Choosing N-representability conditions beyond P, Q and G: 5 electrons in 7 orbitals of the radical [CH3][Ca]

The radical CH₃Ca (SMILES [CH3][Ca]). Its heavy atoms lie along y. Bond lengths in Å: C–Ca 2.34; C–H4 1.10. We keep 5 electrons in 7 localized ROHF/def2-SVP orbitals of the doublet, and freeze the other 24. Filled in the mean field: 1 = σ(C–H4), 2 = σ(C–Ca). Half filled: 3 = s(Ca). Empty: 4 = px(Ca), 5 = pz(Ca), 6 = sp(Ca), 7 = σ*(C–H4).

H = Σ h_pq E_pq + ½ Σ (pq|rs)(E_pq E_rs − δ_qr E_ps), where E_pq = a_p†a_q + b_p†b_q, and a and b annihilate up and down electrons. Our bounds are for this finite model, defined by these rounded integrals, with h_pq = h_qp, (pq|rs) = (qp|rs) = (rs|pq) and all others zero. Repulsion integrals under 6 were replaced by their mean field. All energies are in millihartree.
h11 = −2186, h22 = −1840, h33 = −829, h44 = −845, h55 = −830, h66 = −919, h77 = −1354, h12 = −113, h13 = 1, h14 = −72, h16 = 56, h17 = −156, h23 = 136, h24 = 15, h26 = 156, h27 = −34, h34 = 18, h36 = −147, h37 = 18, h46 = 36, h47 = −6, h67 = 61
(11|11) = 669, (11|22) = 403, (11|33) = 143, (11|44) = 174, (11|55) = 167, (11|66) = 233, (11|77) = 623, (22|22) = 525, (22|33) = 179, (22|44) = 207, (22|55) = 207, (22|66) = 276, (22|77) = 418, (33|33) = 230, (33|44) = 214, (33|55) = 214, (33|66) = 195, (33|77) = 144, (44|44) = 241, (44|55) = 211, (44|66) = 206, (44|77) = 173, (55|55) = 241, (55|66) = 206, (55|77) = 167, (66|66) = 225, (66|77) = 237, (77|77) = 635
(12|12) = 25, (16|16) = 6, (17|17) = 149, (23|23) = 12, (26|26) = 31, (27|27) = 25, (34|34) = 43, (35|35) = 43, (36|36) = 28, (45|45) = 15, (46|46) = 22, (56|56) = 22, (67|67) = 6
(11|12) = 9, (11|14) = 44, (11|16) = −24, (11|17) = −9, (11|23) = −44, (11|24) = −7, (11|26) = −50, (11|27) = 23, (11|34) = −9, (11|36) = 37, (11|37) = −9, (11|46) = −18, (11|67) = 6, (22|12) = 27, (22|14) = 14, (22|16) = −16, (22|17) = 86, (22|23) = −57, (22|26) = −60, (22|36) = 43, (22|47) = 7, (33|17) = 10, (33|23) = 9, (33|36) = −23, (44|12) = 7, (44|17) = 9, (44|26) = 10, (55|12) = 6, (55|17) = 13, (55|26) = 10, (66|12) = 10, (66|17) = 26, (66|23) = −10, (66|26) = −7, (66|36) = 9, (77|14) = 40, (77|16) = −22, (77|23) = −48, (77|26) = −59, (77|27) = 12, (77|34) = −7, (77|36) = 39, (77|37) = −7, (77|46) = −13, (77|67) = 9
(12|17) = 11, (12|27) = 18, (12|46) = −6, (12|67) = −7, (14|26) = −7, (16|27) = −6, (17|23) = −14, (17|26) = −26, (17|27) = −14, (17|36) = 8, (17|46) = 8, (17|47) = 15, (17|67) = −6, (23|26) = 14, (23|36) = −9, (24|34) = 11, (24|46) = 9, (25|35) = 11, (25|56) = 9, (27|46) = −7, (27|67) = −8, (34|46) = 15, (35|56) = 15

How cheaply can we bound the energy E of the lowest doublet to within 0.3? The variational 2-RDM (two-electron reduced density matrix) lower bound, or bootstrap, is a semidefinite program. Its unknowns are the one- and two-body moments (expectation values), and it minimizes ⟨H⟩ under conditions that the true state meets. The moments that it finds, the minimizer, need not be those of any state. They can be taken real, and averaged over spin rotations and the changes of orbitals' signs that leave H unchanged. For an open shell, averaging over rotations makes the program smaller but the bound weaker. We start with the sum rules ⟨N⟩ = 5, ⟨E_pq N⟩ = 5⟨E_pq⟩ and ⟨S²⟩ = ¾, and with ⟨O†O⟩ ≥ 0 for every O that removes two electrons (the P condition), adds two (Q) or moves one (G). At each step we try further conditions, going on to larger ones, up to a limit, if none gains much. We shortlist them by their results, and from that list keep the cheapest that meets the target, or else the cheapest that gains at least half as much as the best.

For orbital 1, say, n1 = E11, m1 = 2 − n1, q1 = n1 − 1, S1 is its spin, and z1, s1 and d1 project on zero, single and double occupation. A configuration lists the number of electrons in each orbital. The upper bound comes from a trial state, here the lowest doublet eigenvector, at −5511.729. Its main configurations, with their weights rounded down, are 2210000 98.0%, 0210002 0.75%, 2120000 0.24%, 2110010 0.22%, 2010020 0.13%, 2102000 0.13%. Numbers are computed in floating point unless they are called proved. Proved bounds are rounded outwards. Unproved energies and gains can be off by 1 in their last digit, as we round them so that they add up. Working uses the printed numbers, an expectation value given without working uses the unrounded moments, and a 0 may be a small number rounded.

Step 1. P, Q and G give −5513.878, which leaves a gap of 2.149. We show a few of the moments, rounded, in units of 10⁻⁴. We mostly pick ones that differ a lot from the trial state's, or that a test below depends on.
moment | meaning | trial state | minimizer
d7 | σ*(C–H4) doubly occupied | 82 | 91
m2 | holes in σ(C–Ca) | 137 | 212
S1·S3 | spin correlation of σ(C–H4) and s(Ca) | 0 | 31
S2·S7 | spin correlation of σ(C–Ca) and σ*(C–H4) | 2 | 11
S3·S7 | spin correlation of s(Ca) and σ*(C–H4) | 0 | 27
E62 | an electron from σ(C–Ca) to sp(Ca) | 236 | 266
E71² | a pair from σ(C–H4) to σ*(C–H4) | −1733 | −1778
Against the trial state, the minimizer changes the terms of H that move no electrons by +3.56. Among the others, it saves most on moving an electron from σ(C–Ca) to sp(Ca) (−0.68), then a pair from σ(C–H4) to σ*(C–H4) (−0.66), then two electrons from σ(C–H4) and σ(C–Ca) to px(Ca) and sp(Ca) (−0.66).

Erdahl's T1 condition is ⟨O†O + OO†⟩ ≥ 0 for any sum O of products of three annihilators. The three-body terms cancel. T2 is like T1, but for products of a creator followed by two annihilators. The negative eigenvalues of the whole T1 matrix, over spin orbitals, add up to −492 in those units, with most weight on products of the orbitals 127 (23%), 137 (18%), 126 (6%) and 226 (5%). Those of T2 add up to −3145, led by 6†26 (4%), 6†17 (3%), 6†36 (3%) and 7†17 (3%).

To find the numbered tests, we scan thousands of simple inequalities at the minimizer, and pick a few that it breaks, favouring short ones with a large estimated gain.

(1) An odd number of electrons in s(Ca) leaves a net spin. With Y = q3 and T = 2 S1 − S3 + 2 S7, Y + 2Tz is odd, so its square is at least 1, and averaging over rotations gives 3Y² + 4T² ≥ 3.
⟨Y²⟩ = ⟨1 − s3⟩ = 10000 − 9901 = 99
⟨T²⟩ = ⟨3 s1 + ¾ s3 + 3 s7 − 4 S1·S3 + 8 S1·S7 − 4 S3·S7⟩ = 3(29) + ¾(9901) + 3(9) − 4(31) + 8(−10) − 4(27) ≈ 7228
⟨3Y² + 4T² − 3⟩ = 3(99) + 4(7228) − 30000 = −791, which is impossible. The trial state gives 133.

(2) While σ*(C–H4) holds one electron, the other orbitals have spin 0 or 1, to make ½ in all. Then S7·S = ½(S² + S7² − (S − S7)²) is ¾ or −¼. So S7·S ≤ ¾ s7.
⟨S7·S⟩ = ⟨¾ s7 + S1·S7 + S2·S7 + S3·S7 + S4·S7 + S5·S7 + S6·S7⟩ = ¾(9) + (−10) + 11 + 27 + 2 + 0 + (−4) ≈ 33
⟨¾ s7 − S7·S⟩ = ¾(9) − 33 = −26.25, which is impossible. The trial state gives 10.8. Mixing in 26.25/37.05 ≈ 71% of the trial state would repair it, so alone it can close at most that much of the gap.

(3) The spin of s(Ca) can couple to σ*(C–H4) only while that holds one electron, and S3·S7 is −¾ in a singlet and ¼ in a triplet. So S3·S7 ≤ ¼ s7.
⟨¼ s7 − S3·S7⟩ = ¼(9) − 27 = −24.75, which is impossible. The trial state gives 3.8.

T2′ extends T2 by letting each of its two squares add its own single annihilators, on any of the same orbitals, to O. Braces limit O to some orbitals. Three sets in braces give the orbitals for each of O's three factors. Doublet or quartet limits O to that spin. We can ask that a few orbitals have a positive reduced density matrix, with only the electron numbers and spins that the other orbitals can complete. Its higher moments are new unknowns, shared with any other condition on those orbitals.
A condition's cost is its number of Lagrange multipliers: one for an equation or inequality, and r(r + 1)/2 for each spin block with r rows, which makes 3724 for P, Q and G. Its least eigenvalue is that of its matrix at the current minimizer, in the moments' units, with a row for each distinct product of operators. Its gain is the rise in the bound when we add it and solve again. A density matrix has a row for each allowed state. Higher moments are chosen to make the least eigenvalue as large as possible, even where kept conditions share them.
To search for good orbitals for a type of condition, we estimate the gains of many choices, solve with up to three of the most promising, and list the best. Other candidates may just take the orbitals of a numbered test. In all we solve with 18 conditions, and list 10.
condition | cost | least eigenvalue | gain
(3) alone | 1 | – | 0.065
(2) alone | 1 | – | 0.064
density matrix of {3,7} | 15 | −12 | 0.065
T1 on {1,2,7} | 37 | −16 | 0.333
quartet T2 on {2,3,6} | 45 | −26 | 0.248
T2′ on {1,7} | 81 | −2.5 | 0.074
density matrix of {1,3,7} | 104 | −4.0 | 0.306
density matrix of {2,3,6} | 104 | −2.0 | 0.513
(1) for every choice of orbitals | 105 | – | 0.177
T2′ on {3,6,7}†{7}{1,7} | 159 | −37 | 0.282
We keep T1 on {1,2,7}, and the gap falls to 1.816.

Step 2.
moment | meaning | trial state | minimizer
d7 | σ*(C–H4) doubly occupied | 82 | 87
S1·S3 | spin correlation of σ(C–H4) and s(Ca) | 0 | 34
S3·S7 | spin correlation of s(Ca) and σ*(C–H4) | 0 | 30
E62 | an electron from σ(C–Ca) to sp(Ca) | 236 | 271
E71² | a pair from σ(C–H4) to σ*(C–H4) | −1733 | −1779

The negative eigenvalues of T1 add up to −394, led by 137 (22%), 127 (11%), 236 (10%) and 226 (6%). Those of T2 add up to −2812, led by 6†26 (4%), 6†36 (4%), 3†17 (3%) and 3†26 (3%).

(4) W = 3 S1·S7 − S3·S7 vanishes unless σ*(C–H4) has an unpaired electron. If only orbital 1 has one too, W ≥ −9/4, and if only 3 has, W ≥ −¼. If both have, W is ½ in the quartet and −½ ± ½√13 in the doublets. So, rounding down, W ≥ −(19/8) s7.
⟨(19/8) s7 + 3 S1·S7 − S3·S7⟩ = (19/8)(11) + 3(−10) − 30 ≈ −34, which is impossible. The trial state gives 6.

(5) Let T = S1 + S7, the spin of σ(C–H4) and σ*(C–H4), and R = S − T. They must couple to spin ½, so T·S = ½(S² + T² − R²) is 0 if T² = 0, and otherwise has these ranges: T² = ¾, −¼ to ¾; T² = 2, −½ to 1. So T² − T·S ≥ 0.
⟨T·R⟩ = ⟨S1·S2 + S1·S3 + S1·S4 + S1·S5 + S1·S6 + S2·S7 + S3·S7 + S4·S7 + S5·S7 + S6·S7⟩ = −5 + 34 + (−4) + 0 + 3 + 3 + 30 + 3 + 0 + (−4) = 60
With T·S = T² + T·R, ⟨T² − T·S⟩ = ⟨−T·R⟩ = −60, which is impossible. The trial state gives 6.2.

We solve with 18 conditions, and list 9.
condition | cost | least eigenvalue | gain
(5) alone | 1 | – | 0.204
(5) for every choice of orbitals | 21 | – | 0.242
T2′ on {3,7} | 81 | −35 | 0.070
density matrix of {2,3,6} | 104 | −2.0 | 0.522
density matrix of {1,3,7} | 104 | −4.1 | 0.293
(4) for every choice of orbitals | 210 | – | 0.155
T1 on {1,2,3,7} | 220 | −42 | 0.244
quartet T2 on {2,3,4,6} | 300 | −28 | 0.356
T2′ on {2,3,6}†{2,6}{2,3,6} | 510 | −29 | 0.363
We keep the density matrix of {2,3,6}, and the gap falls to 1.294.

Step 3.
moment | meaning | trial state | minimizer
d7 | σ*(C–H4) doubly occupied | 82 | 86
m1n4 | holes in σ(C–H4) times electrons in px(Ca) | 3 | 67
n4n7 | electrons in px(Ca) times electrons in σ*(C–H4) | 1 | 55
S6·S7 | spin correlation of sp(Ca) and σ*(C–H4) | −3 | −7
E41E62 | electrons from σ(C–H4) to px(Ca) and from σ(C–Ca) to sp(Ca) | 260 | 636

The negative eigenvalues of T1 add up to −271, led by 137 (17%), 127 (16%), 124 (7%) and 114 (7%). Those of T2 add up to −1812, led by 7†14 (4%), 7†17 (4%), 6†17 (4%) and 2†17 (4%).

(6) The spin of σ*(C–H4) can't pair fully with σ(C–H4) and sp(Ca) at once. They have spin j ≤ 1, and its product with a spin ½ is at least −(j + 1)/2. So S7·(S1 + S6) ≥ −s7.
⟨s7 + S1·S7 + S6·S7⟩ = 12 + (−10) + (−7) = −5, which is impossible. The trial state gives 2.2. So alone it can close at most 5/7.2 ≈ 69% of the gap.

We solve with 26 conditions, and list 11.
condition | cost | least eigenvalue | gain
(6) alone | 1 | – | 0.013
quartet T2 on {1,6,7} | 45 | −4.0 | 0.067
T2′ on {1,7} | 81 | −0.77 | 0.010
density matrix of {1,2,7} | 104 | −0.68 | 0.239
density matrix of {1,6,7} | 104 | −0.98 | 0.152
T1 on {1,2,6,7} | 220 | −7.6 | 0.150
T2′ on {2,3,6}†{2,6}{2,3,6} | 510 | 1.3 | 0.000
T2′ on {2,3,4,6,7}†{7}{1,2} | 583 | −18 | 0.184
density matrix of {1,2,6,7} | 847 | −0.41 | 0.619
T1 on {1,2,4,6,7} | 875 | −13 | 0.409
quartet T2 on {1,2,4,6,7} | 1275 | −12 | 0.475
The last addition has cut the gain of T2′ on {2,3,6}†{2,6}{2,3,6} from 0.363 to 0.000. We keep the density matrix of {1,2,6,7}, and the gap falls to 0.675.

Step 4.
moment | meaning | trial state | minimizer
z1 | σ(C–H4) empty | 76 | 79
m1n4 | holes in σ(C–H4) times electrons in px(Ca) | 3 | 51
m1q3 | holes in σ(C–H4) times excess electrons in s(Ca) | 4 | −43
S1·S3 | spin correlation of σ(C–H4) and s(Ca) | 0 | 27
E41E62 | electrons from σ(C–H4) to px(Ca) and from σ(C–Ca) to sp(Ca) | 260 | 510
Against the trial state, the minimizer changes the terms of H that move no electrons by +1.56. Among the others, it saves most on moving two electrons from σ(C–H4) and σ(C–Ca) to px(Ca) and sp(Ca) (−0.35), then a pair from σ(C–H4) to σ*(C–H4) (−0.24), then an electron from σ(C–Ca) to s(Ca) (−0.23).

The negative eigenvalues of T1 add up to −191, led by 137 (26%), 124 (22%), 127 (9%) and 147 (8%). Those of T2 add up to −1031, led by 1†13 (6%), 7†14 (6%), 3†17 (5%) and 7†24 (4%).

(7) The spin of s(Ca) can couple to σ(C–H4) only while that holds one electron. So S1·S3 ≤ ¼ s1.
⟨¼ s1 − S1·S3⟩ = ¼(25) − 27 = −20.75, which is impossible. The trial state gives 5.8. So alone it can close at most 20.75/26.55 ≈ 78% of the gap.

(8) An odd number of electrons in σ(C–H4), s(Ca) and σ*(C–H4) leaves a net spin. With Y = m1 + q3 − n7 and T = S1 − S3 + S7, Y + 2Tz is odd, so 3Y² + 4T² ≥ 3.
⟨Y²⟩ = ⟨1 + m1 + n7 + 2 z1 − s3 + 2 d7 + 2 m1q3 − 2 m1n7 − 2 q3n7⟩ = 10000 + 182 + 187 + 2(79) − 9924 + 2(85) + 2(−43) − 2(337) − 2(−39) = 91
⟨T²⟩ = ⟨¾ s1 + ¾ s3 + ¾ s7 − 2 S1·S3 + 2 S1·S7 − 2 S3·S7⟩ = ¾(25) + ¾(9924) + ¾(18) − 2(27) + 2(−11) − 2(−8) ≈ 7415
⟨3Y² + 4T² − 3⟩ = 3(91) + 4(7415) − 30000 = −67, which is impossible. The trial state gives 95.

We solve with 20 conditions, and list 10.
condition | cost | least eigenvalue | gain
(7) alone | 1 | – | 0.003
density matrix of {1,3} | 15 | −11 | 0.004
(8) for every choice of orbitals | 105 | – | 0.007
T2′ on {1,4,7} | 606 | −7.9 | 0.028
density matrix of {1,3,4,7} | 847 | −0.81 | 0.134
T1 on {1,2,4,6,7} | 875 | −7.3 | 0.125
T2′ on {1,3,4,6,7}†{1,4}{1,7} | 1155 | −22 | 0.077
quartet T2 on {1,2,4,6,7} | 1275 | −6.1 | 0.117
T1 on {1,2,3,4,6,7} | 2695 | −27 | 0.226
T2′ on {1,3,4,6,7}†{1,4}{1,2,4,7} | 2953 | −22 | 0.103
We keep the density matrix of {1,3,4,7}, and the gap falls to 0.541.

Step 5.
moment | meaning | trial state | minimizer
m2 | holes in σ(C–Ca) | 137 | 153
n4 | electrons in px(Ca) | 31 | 40
m1n4 | holes in σ(C–H4) times electrons in px(Ca) | 3 | 19
E71² | a pair from σ(C–H4) to σ*(C–H4) | −1733 | −1745
E41E62 | electrons from σ(C–H4) to px(Ca) and from σ(C–Ca) to sp(Ca) | 260 | 470

The negative eigenvalues of T1 add up to −86, led by 127 (19%), 147 (15%), 137 (12%) and 167 (9%). Those of T2 add up to −425, led by 2†17 (5%), 1†12 (3%), 3†26 (3%) and 6†17 (3%).

We solve with 13 conditions, and list 6.
condition | cost | least eigenvalue | gain
T1 on {1,2,4,6,7} | 875 | −4.0 | 0.084
quartet T2 on {1,2,4,6,7} | 1275 | −2.7 | 0.065
T2′ on {4,6,7}†{2,3,6,7}{3,4,6,7} | 3625 | −3.4 | 0.006
quartet T2 on {1,2,3,4,6,7} | 4095 | −5.3 | 0.128
all of T1 | 6958 | −7.6 | 0.176
T2 on {1,2,3,4,6,7}†{4,6,7}{1,2,6,7} | 8745 | −5.5 | 0.066
We keep quartet T2 on {1,2,3,4,6,7}, and the gap falls to 0.413.

Step 6. The unit is now 10⁻⁵.
moment | meaning | trial state | minimizer
d5 | pz(Ca) doubly occupied | 138 | 154
q3 | excess electrons in s(Ca) | 54 | −20
m1n4 | holes in σ(C–H4) times electrons in px(Ca) | 31 | 177
S5·S6 | spin correlation of pz(Ca) and sp(Ca) | 0 | 5
E41E62 | electrons from σ(C–H4) to px(Ca) and from σ(C–Ca) to sp(Ca) | 2601 | 3896

The negative eigenvalues of T1 add up to −282, led by 127 (23%), 147 (15%), 126 (9%) and 236 (8%). Those of T2 add up to −1278, led by 7†17 (5%), 3†37 (4%), 3†23 (3%) and 3†13 (3%).

(9) The spin of sp(Ca) can couple to pz(Ca) only while that holds one electron. So S5·S6 ≤ ¼ s5.
⟨¼ s5 − S5·S6⟩ = ¼(1) − 5 = −4.75, which is impossible. The trial state gives 0.

We solve with 10 conditions, and list 8.
condition | cost | least eigenvalue | gain
density matrix of {5,6} | 15 | −2.4 | 0.001
(9) for every choice of orbitals | 42 | – | 0.002
density matrix of {1,4,5,6} | 847 | −0.18 | 0.005
all of T1 | 6958 | −37 | 0.078
T2′ on {1,2,3,6,7}†{1,2,3,6}{1,2,6,7} | 9150 | −74 | 0.112
T2 on {1,2,3,4,6,7}†{1,2,3,4}{1,2,3,6,7} | 20961 | −48 | 0.056
T2′ on {1,2,3,4,6,7} | 30201 | −145 | 0.347
T2 on {1,2,3,4,5,6,7}†{1,2,4,7}{1,2,3,4,5,6,7} | 47341 | −60 | 0.150
We keep T2′ on {1,2,3,4,6,7}, and the gap falls to 0.066.

These six additions cost 36131, and meet the target. Leaving out each addition in turn would lose 0.000, 0.000, 0.001, 0.000, 0.000 and 0.347. So quartet T2 on {1,2,3,4,6,7}, the costliest that the target can spare, could now be dropped, which would save 4095 and leave a gap of 0.066. For comparison, P, Q and G would leave 0.700 with all of T1 at a cost of 6958, or 0.039 with all of T2′ at a cost of 74781.

For the member of the multiplet with Sz = S, which S₊ annihilates, instead of the average over rotations, P, Q and G alone would cost 10675 and leave an energy gap of 1.064.

For the conditions that we kept, the Lagrange multipliers write H as a constant plus terms with nonnegative expectation values (a sum-of-squares certificate, too long to print). Rounding them and the trial state, checking in exact arithmetic and rounding the result outwards proves −5511.795 ≤ E ≤ −5511.728.
Evaluating the certificate in the trial state shows where the remaining gap is, rounded so as to add up: 0.007 in P, 0.002 in Q, 0.012 in G, 0.001 in the density matrix of {1,2,6,7}, 0.002 in the density matrix of {1,3,4,7} and 0.042 in T2′ on {1,2,3,4,6,7}. The other conditions have under 0.001 each.